9 repelling beads joined by 12 springs

Classical beads a to i move in a plane. Each of the springs ab, bc, be, bg, cd, cf, de, dg, di, ef, fg, fh has the energy r²/2, and each of the 36 pairs of beads adds 1/r², r being their distance. Springs can cross. Enclose the lowest energy E₀.

Bounds are rounded outwards (lower ones down, upper ones up), the best c down, and energies in other dimensions up. Unless stated otherwise, gaps come from the printed bounds, and shares of the gap are rounded so that they add up.

For any w > 0, 1/r² ≥ m(w) − wr²/2 with m = √(2w), and equality at w = 2/r⁴. Giving each pair a weight w leaves Σ m(w) plus a quadratic form in the positions, with the matrix Ω = L − L(w), where L is the springs' graph Laplacian and L(w) that of the weights. So Ω ⪰ 0 proves E₀ ≥ Σ m(w).

Equal weights. The degrees are 1, 4, 3, 4, 3, 4, 3, 1, 1, and det(λ − L) = λ(λ − 3)²(λ² − 5λ + 3)²(λ² − 8λ + 9). Its lowest nonzero root, 0.6972, must cover the eigenvalue 9w of L(w), so w = 0.07746 (rounded down) and E₀ ≥ 14.16.

Paths. There are 12, 15, 6, 3 pairs at graph distances D = 1, 2, 3, 4. Try w = c/D⁴. By Cauchy–Schwarz a pair's r² is at most D times the sum of r² along a shortest path, so it loads each spring there by c/D³, shared equally among such paths. The loads, divided by c, are
ab di fh: 1 + 3/8 + 2/27 + 2/64 = 1.4803
bc be bg cd cf de dg ef fg: 1 + (7/3)/8 + (4/3)/27 + (2/3)/64 = 1.3515
Loads up to 1 keep Ω ⪰ 0, so c ≈ 0.6755. The unrounded c gives m ≈ 1.1623, 0.2906, 0.1291, 0.0726 and E₀ ≥ 19.29. Testing Ω directly allows c = 0.752, for 20.36.

Free weights. E is convex in the Gram matrix of the beads, so its minimum in 8 dimensions is easy to find, and its unrounded distances give the best w, here rounded down.
pairs | D | r | w | m | r in 2D
ab di fh | 1 | 1.349 | 0.604 | 1.0991 | 1.34
bc be bg cd cf de dg ef fg | 1 | 1.356 | 0.591 | 1.0872 | 1.08–1.98
ac ae ag ch ci eh ei gh gi | 2 | 2.535 | 0.0484 | 0.3111 | 2.30–3.32
bd bf df | 2 | 1.777 | 0.2 | 0.6325 | 2.15
ce cg eg | 2 | 1.535 | 0.359 | 0.8473 | 1.28
ad af bh bi dh fi | 3 | 3.021 | 0.0239 | 0.2186 | 3.38
ah ai hi | 4 | 4.113 | 0.00698 | 0.1182 | 4.47
Ω has the diagonal 0.189, 1.175, 0.364, 1.175, 0.364, 1.175, 0.364, 0.189, 0.189, and exact elimination finds only the positive pivots 0.189, 0.346, 0.08, 0.514, 0.009, 0.04, 0.004, 0.0006. So E₀ ≥ 21.98. Weights of 14 digits (0.01 s) give 22.00, and with the best of 150 descents in 2D,
22.00 ≤ E₀ ≤ 24.22.

Relative to the upper bound, the gap is 42% with equal weights, 20% with paths, 16% with the best c and 9.2% with free weights. The relaxed optimum spans 4 dimensions (numerically), with Σx² = 10.0, 10.0, 1.18, 1.18 along its principal axes. The trial has Σx² = 13.1, 13.1. Of the gap, from unrounded values, 1.1% is the quadratic form Ω, and the tangents lose 98.9%, led by the rows of bc (75.3%), ac (7.9%) and ce (7.6%). The best energies found in 1D (35.74) and in 3D (22.74) obey the same bound.